A local energy with a node for a cosh-type well on the line

(a) A particle on the line has H = −d²/dx² + V with V = (1/2) cosh²x − 12 sech⁴x (ħ²/2m = 1). E₀ < E₁ < … are its levels among even states. Bound the excited level E₁.
(b) As in (a), with V = 2 cosh²x − 12 sech⁴x.
(c) As in (a), with V = 9 cosh²x − 12 sech⁴x.

Bounds are rounded outwards (lower ones down, upper ones up). Gaps and percentages come from the rounded numbers as printed.

(a) Put y = sech²x ∈ (0, 1], so that y′ = −2y tanh x, tanh²x = 1 − y and V = 1/(2y) − 12y².

Let ξ = P exp(−∫W dx) have one node in x > 0. States that vanish at ξ's node form a subspace of codimension one, on which Barta's argument works on each side, so E₁ ≥ inf U with U = Hξ/ξ = V + W′ − W² + (2WP′ − P″)/P. W is chosen to cancel the pole, and primes mean d/dx.

Take P = y − 21/25 and W = (13/8) tanh x. Then
  2WP′ − P″ = 25y²/2 − 21y/2 = (25y/2)(y − 21/25)
  V + W′ − W² = 1/(2y) − 169/64 + 273y/64 − 12y²
  U = 1/(2y) − 169/64 + 1073y/64 − 12y²
  y(U − 21/8) = 1/2 − 337y/64 + 1073y²/64 − 12y³ = (1 − y)[12(y − 1/5)² + 1/50 + 11y/320] ≥ 0
so E₁ ≥ 21/8 > 2.62.

Upper bound. The eigenvalues of H on any two-dimensional subspace, its Ritz values, lie above E₀ and E₁ in turn. Take φ = sech²x and the orthogonal χ = (y − 4/5)φ. Matrix elements are taken as (g, Hh) = ∫(g′h′ + Vgh). Averaging over the normalized φ², ⟨yⁿ⁺¹⟩/⟨yⁿ⟩ = 2(n + 2)/(2n + 5), so ⟨1/y⟩ = 3/2, ⟨y⟩ = 4/5, ⟨y²⟩ = 24/35, ⟨y³⟩ = 64/105 and ⟨y⁴⟩ = 128/231. Then
  (φ, Hφ) = ⟨1/(2y) + 4 − 4y − 12y²⟩ = 3/4 + 4 − 16/5 − 288/35 = −187/28
  (φ, Hχ) = ⟨−2/(5y) − 27/10 + 56y/5 + 8y²/5 − 12y³⟩ = −3/5 − 27/10 + 224/25 + 192/175 − 256/35 = −39/70
  (χ, Hχ) = ⟨8/(25y) + 44/25 − 743y/50 + 528y²/25 + 16y³/5 − 12y⁴⟩ = 12/25 + 44/25 − 1486/125 + 12672/875 + 1024/525 − 512/77 = 782/5775
  ‖χ‖² = ⟨16/25 − 8y/5 + y²⟩ = 16/25 − 32/25 + 24/35 = 8/175
The Ritz values solve (E + 187/28)(E − 391/132) = 1521/224, so E₀ ≤ −1717/924 − √((2227/462)² + 1521/224) < −7.33 and E₁ ≤ −1717/924 + √((2227/462)² + 1521/224) < 3.63.

So 2.62 ≤ E₁ ≤ 3.63, a gap of 9.4% of the spacing E₁ − E₀ (10.8). Numerically (uncertified) E₁ ≈ 3.413. On the same scale the lower bound misses it by 7.3%, and the upper by 2.0%.

(b) Put y = sech²x ∈ (0, 1], so that y′ = −2y tanh x, tanh²x = 1 − y and V = 2/y − 12y².

Take P = y − 13/15 and W = (9/4) tanh x. Then
  2WP′ − P″ = 15y² − 13y = 15y(y − 13/15)
  V + W′ − W² = 2/y − 81/16 + 117y/16 − 12y²
  U = 2/y − 81/16 + 357y/16 − 12y²
  y(U − 55/8) = 2 − 191y/16 + 357y²/16 − 12y³ = (y − 3/8)²(368/29 − 12y) + (289/464)(y − 10/17)² ≥ 0
so E₁ ≥ 55/8 > 6.87.

Upper bound. Take φ = sech³x and the orthogonal χ = (y − 6/7)φ. Averaging over the normalized φ², ⟨yⁿ⁺¹⟩/⟨yⁿ⟩ = 2(n + 3)/(2n + 7), so ⟨1/y⟩ = 5/4, ⟨y⟩ = 6/7, ⟨y²⟩ = 16/21, ⟨y³⟩ = 160/231 and ⟨y⁴⟩ = 640/1001. Then
  (φ, Hφ) = ⟨2/y + 9 − 9y − 12y²⟩ = 5/2 + 9 − 54/7 − 64/7 = −75/14
  (φ, Hχ) = ⟨−12/(7y) − 40/7 + 159y/7 − 33y²/7 − 12y³⟩ = −15/7 − 40/7 + 954/49 − 176/49 − 640/77 = −157/539
  (χ, Hχ) = ⟨72/(49y) + 156/49 − 1486y/49 + 2053y²/49 − 31y³/7 − 12y⁴⟩ = 90/49 + 156/49 − 8916/343 + 32848/1029 − 4960/1617 − 7680/1001 = 30718/147147
  ‖χ‖² = ⟨36/49 − 12y/7 + y²⟩ = 36/49 − 72/49 + 16/21 = 4/147
The Ritz values solve (E + 75/14)(E − 15359/2002) = 73947/23716, so E₀ ≤ 331/286 − √((6521/1001)² + 73947/23716) < −5.59 and E₁ ≤ 331/286 + √((6521/1001)² + 73947/23716) < 7.91.

So 6.87 ≤ E₁ ≤ 7.91, a gap of 7.8% of the spacing E₁ − E₀ (13.3). Numerically (uncertified) E₁ ≈ 7.687. On the same scale the lower bound misses it by 6.1%, and the upper by 1.7%.

(c) Put y = sech²x ∈ (0, 1], so that y′ = −2y tanh x, tanh²x = 1 − y and V = 9/y − 12y².

Take P = y − 9/10 and W = (7/2) tanh x. Then
  2WP′ − P″ = 20y² − 18y = 20y(y − 9/10)
  V + W′ − W² = 9/y − 49/4 + 63y/4 − 12y²
  U = 9/y − 49/4 + 143y/4 − 12y²
  y(U − 157/8) = 9 − 255y/8 + 143y²/4 − 12y³ = (y − 2/3)²(79/4 − 12y) + (2/9 − 5y/24) ≥ 0
so E₁ ≥ 157/8 > 19.62.

Upper bound. Take φ = (sech x)^(9/2) and the orthogonal χ = (y − 9/10)φ. Averaging over the normalized φ², ⟨yⁿ⁺¹⟩/⟨yⁿ⟩ = (2n + 9)/(2(n + 5)), so ⟨1/y⟩ = 8/7, ⟨y⟩ = 9/10, ⟨y²⟩ = 33/40, ⟨y³⟩ = 429/560 and ⟨y⁴⟩ = 1287/1792. Then
  (φ, Hφ) = ⟨9/y + 81/4 − 81y/4 − 12y²⟩ = 72/7 + 81/4 − 729/40 − 99/10 = 135/56
  (φ, Hχ) = ⟨−81/(10y) − 369/40 + 1899y/40 − 369y²/20 − 12y³⟩ = −324/35 − 369/40 + 17091/400 − 12177/800 − 1287/140 = −27/160
  (χ, Hχ) = ⟨729/(100y) + 81/400 − 24021y/400 + 4259y²/50 − 413y³/20 − 12y⁴⟩ = 1458/175 + 81/400 − 216189/4000 + 140547/2000 − 25311/1600 − 3861/448 = 129/400
  ‖χ‖² = ⟨81/100 − 9y/5 + y²⟩ = 81/100 − 81/50 + 33/40 = 3/200
The Ritz values solve (E − 135/56)(E − 43/2) = 243/128, so E₀ ≤ 1339/112 − √((1069/112)² + 243/128) < 2.32 and E₁ ≤ 1339/112 + √((1069/112)² + 243/128) < 21.60.

So 19.62 ≤ E₁ ≤ 21.60, a gap of 10% of the spacing E₁ − E₀ (19.1). Numerically (uncertified) E₁ ≈ 21.376. On the same scale the lower bound misses it by 9.2%, and the upper by 1.2%.